Two-electron density-matrix bounds for silicon tetrachloride (SiCl₄), (8e, 8o)

The model geometry is Td, with these bond lengths in Å: each Si–Cl 2.01. H is the Coulomb Hamiltonian of 8 electrons in the 8 natural orbitals of a ¹A₁ CASSCF/def2-SVP solution, with 37 inner orbitals (15 a₁, 4 a₂, 9 b₁, 9 b₂) kept full. This finite model is defined by its integrals in double precision, and its lower bounds say nothing about the continuum.

Orbitals (C2v labels; main atomic weights; outer means beyond the valence shells):
1 (a₁): σ(Si–Cl); Cl 3p 62%, Si 3s 32%
2 (a₁): σ(Si–Cl); Cl 3p 80%, Si 3p 16%
3 (b₁): σ(Si–Cl1, Si–Cl2); Cl1/Cl2 3p 80%, Si 3p 16%
4 (b₂): σ(Si–Cl3, Si–Cl4); Cl3/Cl4 3p 80%, Si 3p 16%
5 (a₁): σ*(Si–Cl); Si 3s 48%, Cl 3p 37%, non-valence 10%
6 (a₁), 7 (b₁), 8 (b₂): partly outer

The determinant Φ with occupations |22220000⟩ lies at −2126.4656 hartree. E is H's lowest singlet eigenvalue, in millihartree (mEh) from there, and −E will be called the correlation energy. How closely does each positivity condition bound E, and what does it forbid?

Energy bounds are rounded outwards (lower ones down, upper ones up). The gaps and percentages that follow come from the printed numbers, and are rounded down where marked ≥.

⟨H⟩ is linear in the one- and two-electron density matrices (the moments), so its minimum under conditions that every state obeys is a lower bound, here certified in interval arithmetic. The minimizing moments are called the optimum. With annihilators a, occupations n = a†a and their total N, ⟨B†B⟩ ≥ 0 for any linear combination B of monomials aa (D), a†a† (Q) or a†a (G). For aaa (T1) or a†aa (T2), the three-electron terms cancel in ⟨B†B + BB†⟩ ≥ 0. The moments are spin-invariant, and obey the sum rules ⟨X(N − 8)⟩ = ⟨XS_z⟩ = 0 for X = 1 or a†a. So the 8 electrons form 10 singlet and 18 triplet pairs, as do the 8 holes. The 352 distinct moments fill blocks of these sizes.
operators | A₁ | A₂ | B₁ | B₂
D, Q, spin 0 | 16 | 4 | 8 | 8
D, Q, spin 1 | 8 | 4 | 8 | 8
G, spin 0 | 24 | 8 | 16 | 16
G, spin 1 | 24 | 8 | 16 | 16
T1, spin 1/2 | 52 | 32 | 42 | 42
T1, spin 3/2 | 12 | 16 | 14 | 14
T2, spin 1/2 | 160 | 96 | 128 | 128
T2, spin 3/2 | 64 | 48 | 56 | 56

H couples Φ by V = 80 mEh to a function with occupations |11221100⟩ that lies Δ = 1652 above it, so those two alone reach about Δ/2 − √(V² + Δ²/4) = −3.9. Full CI (492 ¹A₁ functions) gives a state Ψ with the leading weights |22220000⟩ 0.970, |11221100⟩ 0.0028, |12121010⟩ 0.0028, |12211001⟩ 0.0028, |21120110⟩ 0.0018, |21210101⟩ 0.0018 and occupations 1.985, 1.985, 1.985, 1.985, 0.022, 0.013, 0.013, 0.013. Ψ proves E ≤ −43.1736 and is numerically exact, so a lower bound's gap to that is its own slack. Among cheaper upper bounds, CISD (51 functions) gives −42.10, CISDT (159 functions) gives −42.22 and CISDTQ (333 functions) gives −43.1594.

In the ladder, Pauli caps each spin orbital at one electron. An eigenvalue is the least value of a condition's mean square over B with coefficients of norm 1, and the last column has those below −10⁻⁵ of the next two conditions, at each optimum.
conditions | E ≥ | gap | gap over −E | seconds | eigenvalues
D | −1627 | 1583.8264 | 3669% | 0.04 | Q −1.3, G −2.8
D+Pauli | −1315 | 1271.8264 | 2946% | 0.04 | Q −0.98, G −4.5
DQ | −166.3 | 123.1264 | 285% | 0.04 | G −0.71, T1 −0.077
DG | −45.67 | 2.4964 | 5.8% | 0.08 | Q −0.018, T1 −0.015
DQG | −45.35 | 2.1764 | 5.0% | 0.1 | T1 −0.0022, T2 −0.0031
DQG+T1 | −43.615 | 0.4414 | 1.0% | 0.3 | T2 −0.00038
DQG+T2 | −43.1988 | 0.0252 | 0.058% | 1.2 | –
DQG+T1+T2 | −43.1988 | 0.0252 | 0.058% | 1.5 | –

D alone lets orbital 1 [σ(Si–Cl)] hold 3.91 electrons, and Pauli closes 20% of the D gap.

The D+Pauli optimum violates Q, for example on orbitals 2 [σ(Si–Cl)] and 3 [σ(Si–Cl1, Si–Cl2)]. For B = a†₂↑a†₃↑, B†B = (1−n₂↑)(1−n₃↑) = 1 − n₂↑ − n₃↑ + n₂↑n₃↑ has the rounded mean 0.000 in Ψ, but −0.940 in that optimum. In all, Q closes 90% of the D+Pauli gap. Imposing this inequality alone gains next to nothing. All of Q on these 2 orbitals gains next to nothing.

The DQ optimum violates G, for example on orbitals 1, 2 [σ(Si–Cl)], 3 [σ(Si–Cl1, Si–Cl2)], 5 [σ*(Si–Cl)] and 6, 7 [partly outer]. Take B₁ = a†₇↓a₃↓, B₂ = a†₆↓a₂↓ and B₃ = a†₁↑a₅↑.
rounded mean of | Ψ | DQ
B₁†B₁ = n₃↓(1−n₇↓) = n₃↓ − n₃↓n₇↓ | 0.990 | 0.974
B₂†B₂ = n₂↓(1−n₆↓) = n₂↓ − n₂↓n₆↓ | 0.989 | 0.974
B₃†B₃ = (1−n₁↑)n₅↑ = n₅↑ − n₁↑n₅↑ | 0.005 | 0.026
B₁†B₂ = a†₃↓a₇↓a†₆↓a₂↓ = −a†₃↓a†₆↓a₇↓a₂↓ | −0.003 | 0.000
B₁†B₃ = a†₃↓a₇↓a†₁↑a₅↑ = a†₁↑a†₃↓a₇↓a₅↑ | 0.030 | 0.161
B₂†B₃ = a†₂↓a₆↓a†₁↑a₅↑ = a†₁↑a†₂↓a₆↓a₅↑ | −0.030 | −0.161
For B = B₁ − B₂ − 5B₃, the last column gives ⟨B†B⟩ = 0.974 + 0.974 + 25×0.026 − 2×0.000 − 10×0.161 − 10×0.161 = −0.622, against 1.510 in Ψ. In all, G closes 98% of the DQ gap. Imposing this 3×3 block alone gives E ≥ −160.4, or 4.9% of the gain from G. All of G on these 6 orbitals gives E ≥ −99.0, or 56% of that gain.

The DG optimum violates Q, for example on orbitals 3 [σ(Si–Cl1, Si–Cl2)] and 4 [σ(Si–Cl3, Si–Cl4)]. Take B₁ = a†₃↑a†₃↓ and B₂ = a†₄↑a†₄↓.
rounded mean of | Ψ | DG
B₁†B₁ = (1−n₃↑)(1−n₃↓) = 1 − n₃↑ − n₃↓ + n₃↑n₃↓ | 0.0038 | 0.0024
B₂†B₂ = (1−n₄↑)(1−n₄↓) = 1 − n₄↑ − n₄↓ + n₄↑n₄↓ | 0.0038 | 0.0024
B₁†B₂ = a₃↓a₃↑a†₄↑a†₄↓ = a†₄↑a†₄↓a₃↓a₃↑ | 0.0005 | −0.0063
In the last column the cross term's size exceeds the Cauchy–Schwarz limit √(0.0024×0.0024) = 0.0024. For B = B₁ + B₂, ⟨B†B⟩ = 0.0024 + 0.0024 − 2×0.0063 = −0.0078, against 0.0086 in Ψ. In all, Q closes 13% of the DG gap. Imposing this 2×2 block alone gains next to nothing. All of Q on these 2 orbitals gains next to nothing.

The DQG optimum violates T1, for example on orbitals 1, 2 [σ(Si–Cl)], 3 [σ(Si–Cl1, Si–Cl2)] and 6, 7 [partly outer]. Take B₁ = a₆↑a₂↑a₁↓ and B₂ = a₇↑a₃↑a₁↓ (braces are anticommutators).
rounded mean of | Ψ | DQG
{B₁†, B₁} = n₁↓n₂↑n₆↑ + (1−n₁↓)(1−n₂↑)(1−n₆↑) = 1 − n₁↓ − n₂↑ − n₆↑ + n₁↓n₂↑ + n₁↓n₆↑ + n₂↑n₆↑ | 0.00305 | 0.00090
{B₂†, B₂} = n₁↓n₃↑n₇↑ + (1−n₁↓)(1−n₃↑)(1−n₇↑) | 0.00203 | 0.00014
{B₁†, B₂} = [n₁↓ + (1−n₁↓)]a†₂↑a†₆↑a₇↑a₃↑ = a†₂↑a†₆↑a₇↑a₃↑ | 0.00103 | 0.00076
In the last column the cross term's size exceeds the Cauchy–Schwarz limit √(0.00090×0.00014) = 0.00035. For B = B₁ − B₂, ⟨B†B + BB†⟩ = 0.00090 + 0.00014 − 2×0.00076 = −0.00048, against 0.00302 in Ψ. In all, T1 closes 80% of the DQG gap. Imposing this 2×2 block alone gains next to nothing. All of T1 on these 5 orbitals gives E ≥ −45.28, or 4.0% of the gain from T1.

The DQG optimum violates T2, for example on orbitals 1 [σ(Si–Cl)] and 5 [σ*(Si–Cl)]. For B = a†₁↓a₅↑a₁↑, {B†, B} = n₁↑(1−n₁↓)n₅↑ + (1−n₁↑)n₁↓(1−n₅↑) = n₁↓ − n₁↑n₁↓ + n₁↑n₅↑ − n₁↓n₅↑ has the mean 0.0030 in Ψ, but −0.0014 in that optimum. In all, T2 closes 99% of the DQG gap. Imposing this inequality alone gives E ≥ −45.26, or 4.2% of the gain from T2. All of T2 on these 2 orbitals gives E ≥ −45.25, or 4.6% of that gain.

T2 closes 94% of the DQG+T1 gap. Its eigenvalue −0.00038 at that optimum belongs to B = 0.28 a†₅↑a₆↑a₂↑ − 0.28 a†₅↑a₇↑a₃↑ − 0.28 a†₅↑a₈↑a₄↑ + 0.18 n₅↑a₁↑ + 0.17 n₆↑a₁↑ + …

The optima's moments, here and above, are uncertified. In this selection, n with no arrow counts both spins.
rounded mean of | Ψ | DQG+T1+T2 | DQG+T1 | DQG | DQ
n₁ | 1.985 | 1.985 | 1.985 | 1.985 | 1.947
n₂, n₃, n₄ | 1.985 | 1.985 | 1.985 | 1.984 | 1.947
n₅ | 0.022 | 0.022 | 0.023 | 0.024 | 0.053
n₆, n₇, n₈ | 0.013 | 0.013 | 0.013 | 0.013 | 0.053
a†₇↑a†₇↓a₃↓a₃↑ | −0.041 | −0.041 | −0.042 | −0.047 | −0.154
a†₅↑a†₅↓a₁↓a₁↑ | −0.035 | −0.035 | −0.032 | −0.018 | −0.145
a†₅↑a†₅↓a₂↓a₂↑ | −0.033 | −0.033 | −0.035 | −0.042 | −0.030

So −43.1988 ≤ E ≤ −43.1736. CISD provably holds at least 42.10/45.35 ≥ 92.8% of the correlation energy by DQG, and 42.10/43.1988 ≥ 97.4% by DQG+T1+T2.